Onsager's lower bound for No⁶⁶⁺

No⁶⁶⁺ (krypton-like nobelium) has 36 electrons and a fixed nucleus, with H = Σᵢ(−½∇ᵢ² − 102/rᵢ) + W (continuum, nonrelativistic, atomic units), where W sums 1/rᵢⱼ over 630 pairs. Bound its lowest energy E by replacing W with a one-electron potential.

Bounds are rounded outwards (lower ones down, upper ones up). Gaps and percentages come from the printed numbers.

The Hartree–Fock determinant [Ar] 3d¹⁰ 4s² 4p⁶ ¹S gives E ≤ −29029. Its repulsion, 4447, is a spherical Hartree energy of 4793 less X = 346 for exchange and self-interaction. Dropping W leaves hydrogenic shells with 2, 8, 18 and 8 electrons, so E ≥ −102²(2/2 + 8/8 + 18/18 + 8/32) = −33813.

Smear each electron into a unit cloud ∝ exp(−|x − xᵢ|²/s²). By Newton's theorem two clouds repel by at most 1/rᵢⱼ, and the 36 clouds minus any screening charge σ have positive Coulomb energy, a square that we drop. If σ is a sum of Gaussians with charges q and radii a,

W ≥ Σᵢu(rᵢ) − D,  u(r) = Σq erf(r/√(a² + s²))/r − 1/(√(2π)s),  D = ΣΣqq′/√(π(a² + a′²)).

The electrons are now independent, so E is at least the sum of the 36 lowest levels of −½∇² − 102/r + u, less D. One Gaussian, with q = 32, a = 0.095 and s = 0.031, makes u = 32 erf(r/√0.009986)/r − 1/(0.031√(2π)) and D = 32²/(0.095√(2π)) ≤ 4300.18. Sturm counts bound the levels from below, per electron: 1s² −4856.96, 2s² −993.78, 2p⁶ −982.88, 3s² −367.82, 3p⁶ −357.36, 3d¹⁰ −333.07, 4s² −197.39, 4p⁶ −192.60, so E ≥ −25359.64 − 4300.18 ≥ −29660.

Mean radii run from 0.015 to 0.29, so let each electron take, at each r, the allowed s that makes u largest. Each row refits the parameters (the first four rows start from the later ones), and its gap is measured from −29029.

Gaussians in σ | total charge | allowed widths | E ≥ | gap | gap/X | seconds
1 | 32 | 0.031 | −29660 | 631 | 1.82 | 0.7
4 | 36 | 0.028 | −29561 | 532 | 1.54 | 0.5
4 | 36.1 | 0.018, 0.047 | −29429 | 400 | 1.16 | 1
4 | 36.2 | 0.016, 0.034, 0.076 | −29395 | 366 | 1.06 | 0.9
1 | 30.9 | all | −29534 | 505 | 1.46 | 0.6
2 | 34.7 | all | −29372 | 343 | 0.991 | 0.8
3 | 35.8 | all | −29356 | 327 | 0.945 | 2
4 | 36 | all | −29354 | 325 | 0.939 | 3

Of the first row's gap, more Gaussians alone remove 16%, free widths alone 20%, and both 48%.

With the single width 0.028, (q, a) = (1, 0.029), (5.4, 0.042), (17.4, 0.099), (12.2, 0.22) gives D ≤ 4463.10 and, per electron, the lower bounds 1s² −4822.16, 2s² −984.90, 2p⁶ −968.74, 3s² −364.76, 3p⁶ −354.64, 3d¹⁰ −332.67, 4s² −189.44, 4p⁶ −184.59, so E ≥ −25097.04 − 4463.10 ≥ −29561.

The last row's (q, a) = (1.6, 0.014), (5.4, 0.038), (17.4, 0.1), (11.6, 0.24) gives D ≤ 4607.49 (the unrounded sum of self-energies near 72.9, 306, 1208, 224 and cross terms near 241, 311, 87.1, 991, 291, 876). At a few radii, with one term for each Gaussian and the smeared electron's self-energy last, adding the terms as rounded:

r | best s | u(r) | screened charge 102 − ru
0.01 | 0.010 | 94 + 152 + 195 + 54 − 40 = 455 | 97.5
0.02 | 0.013 | 69 + 140 + 192 + 54 − 31 = 424 | 93.5
0.05 | 0.022 | 31.8 + 96.4 + 177.5 + 53.5 − 18.1 = 341.1 | 84.9
0.1 | 0.036 | 16.0 + 53.6 + 142.1 + 51.0 − 11.1 = 251.6 | 76.8
0.2 | 0.069 | 8.0 + 27.0 + 85.3 + 43.1 − 5.8 = 157.6 | 70.5
0.5 | 0.20 | 3.20 + 10.79 + 34.75 + 22.65 − 1.99 = 69.40 | 67.3

Its lowest levels, beside those of the bare nucleus:

subshell | electrons | −102²/2n² | level ≥ | running sum
1s | 2 | −5202 | −4761.95 | −9523.90
2s | 2 | −1301 | −974.91 | −11473.72
2p | 6 | −1301 | −953.60 | −17195.32
3s | 2 | −578 | −360.53 | −17916.38
3p | 6 | −578 | −350.13 | −20017.16
3d | 10 | −578 | −330.72 | −23324.36
4s | 2 | −325 | −181.39 | −23687.14
4p | 6 | −325 | −176.52 | −24746.26

So E ≥ −24746.26 − 4607.49 ≥ −29354, and the gap of 325 is 1.1% of the upper bound's size and 7.3% of the repulsion. Deleting each Gaussian in turn, without refitting, costs 66, 326, 1268 and 226.

Evaluating each step in the determinant splits the gap (uncertified):

source | first row | last row
smearing | 296.1 | 144.0
square: clouds about their mean | 234.9 | 178.4
square: that mean minus σ | 91.7 | 0.2
the rest: orbital relaxation, mesh and rounding | 8.3 | 2.4

The hole energy, u minus the potential of σ, stands in for exchange. Per electron:

orbital | ⟨r⟩ | s there | exchange | hole energy | ratio
1s | 0.015 | 0.012 | −36.1 | −54.9 | 1.5
2s | 0.062 | 0.025 | −14.9 | −26.0 | 1.7
2p | 0.052 | 0.023 | −14.9 | −28.9 | 1.9
3s | 0.15 | 0.051 | −7.40 | −13.4 | 1.8
3p | 0.14 | 0.048 | −7.28 | −14.3 | 2.0
3d | 0.12 | 0.041 | −7.03 | −15.3 | 2.2
4s | 0.29 | 0.11 | −3.44 | −6.99 | 2.0
4p | 0.28 | 0.10 | −3.06 | −7.24 | 2.4

Summed over the determinant's electrons, hole energies overshoot exchange by 38, 106, 137 and 32 in shells n = 1, 2, 3 and 4. The gap is 1.9 times the 4p orbital's binding energy, 174.